Casimir bounds for Fe₇Mn as a ring of 8

Sites 1…7 are Fe³⁺ (s = 5/2); site 8 is Mn²⁺ (s = 5/2). H = Σ J Sᵢ·Sⱼ over 8 bonds (model values, cm⁻¹):
J = 20 on 1–2, 2–3, 3–4, 4–5, 5–6, 6–7
J = 10 on 1–8, 7–8
Bound E₀, the lowest of its 1,679,616 energies, by splitting H into solvable pieces.

Bounds are rounded outwards (lower ones down, upper ones up). Gaps, the slack and its shares come from the printed numbers.

If H is a sum of pieces, E₀ is at least the sum of their lowest eigenvalues. S(A) sums the spins on the sites A, so S(A)² = Σ s(s+1) + 2Σ Sᵢ·Sⱼ. Two such spins of sizes a and b, coupled to c (written a ⊗ b → c), have S(A)·S(B) = [c(c+1) − a(a+1) − b(b+1)]/2. Images are under (1 7)(2 6)(3 5).

Minimizing each bond, E₀ ≥ −6×20×(5/2)×(5/2 + 1) − 2×10×(5/2)×(5/2 + 1) = −1225. That would need S₁·S(2,8) = −2×8.75 = −17.5, below its minimum −15.

A star is a site with some of its neighbours. A linear program shares the couplings among stars:
  20 S₂·S(1,3) ≥ −20×(5/2)×(5 + 1) = −300; likewise S₆·S(5,7)
  20 S₄·S(3,5) ≥ −20×(5/2)×(5 + 1) = −300
  10 S₈·S(1,7) ≥ −10×(5/2)×(5 + 1) = −150
So E₀ ≥ −2×300 − 300 − 150 = −1050.

Any state's mean energy bounds E₀ from above. A collinear state with 2, 4, 6, 8 down satisfies every bond and gives −6×125 − 2×62.5 = −875. In a coupled state Sᵢ acts as gᵢS(A) (projection theorem), with g = 1 at first. Joining A to B adds the energy K times the product S(A)·S(B), where K = Σ J gᵢgⱼ over the bonds between them:
  Align S(1,3) to 5: g = 1/2.
  Align S(6,8) to 5: g = 1/2.
  S(6,8) with S₇, 5 ⊗ 5/2 → 5/2: product (8.75 − 30 − 8.75)/2 = −15, K = 20×(1/2) + 10×(1/2) = 15, energy −225; g scales by (30 − 15)/8.75 = 12/7 and −5/7.
  S₄ with S(6,7,8), 5/2 ⊗ 5/2 → 5: product (30 − 8.75 − 8.75)/2 = 6.25, K = 0, energy 0; g scales by 1/2 and 1/2.
  S(1,3) with S₂, 5 ⊗ 5/2 → 5/2: product (8.75 − 30 − 8.75)/2 = −15, K = 2×20×(1/2) = 20, energy −300; g scales by (30 − 15)/8.75 = 12/7 and −5/7.
  S(1,2,3) with S₅, 5/2 ⊗ 5/2 → 5: product (30 − 8.75 − 8.75)/2 = 6.25, K = 0, energy 0; g scales by 1/2 and 1/2.
  S(1,2,3,5) with S(4,6,7,8), 5 ⊗ 5 → 0: product (0 − 30 − 30)/2 = −30, K = 10×(3/7)×(3/7) + 2×20×(3/7)×(1/2) + 20×(1/2)×(1/2) = 755/49, energy −22650/49.
So E₀ ≤ −225 − 300 − 22650/49 = −48375/49, with S = 0.

method | certified E₀ | relative gap to −1018.1
8 bonds | ≥ −1225.0 | 20%
+ 8 stars | ≥ −1050.0 | 3.1%
+ mixtures of S(A)², S(B)², S(A)·S(B) (0.2 s) | ≥ −1050.0 | 3.1%
SDP, ⟨O†O⟩ ≥ 0 for O linear in the spins (16 moments, <0.1 s) | ≥ −1225.1 | 20%
SDP, O quadratic (230 moments, 0.3 s) | ≥ −1020.8 | 0.27%
collinear | ≤ −875.0 | 14%
coupled | ≤ −987.2 | 3.0%
matrix-product state (80 multiplets kept, S = 0, 2 s) | ≤ −1018.1 | 0

Uncertified ⟨Sᵢ·Sⱼ⟩, averaged over images, in the matrix-product state (coupled state in brackets): −7.44 (−7.50) on 1–2, −7.13 (−6.51) on 1–8, −7.20 (−6.96) on 2–3, −7.25 (−6.96) on 3–4. The last split's slack, −1018.1 + 1050 = 31.9, divides among its pieces by how far their means in that state (from unrounded correlations) exceed their minima:
piece | mean | minimum | share with images
20 S₂·S(1,3) | −292.83 | −300 | 45%
20 S₄·S(3,5) | −289.9 | −300 | 32%
10 S₈·S(1,7) | −142.6 | −150 | 23%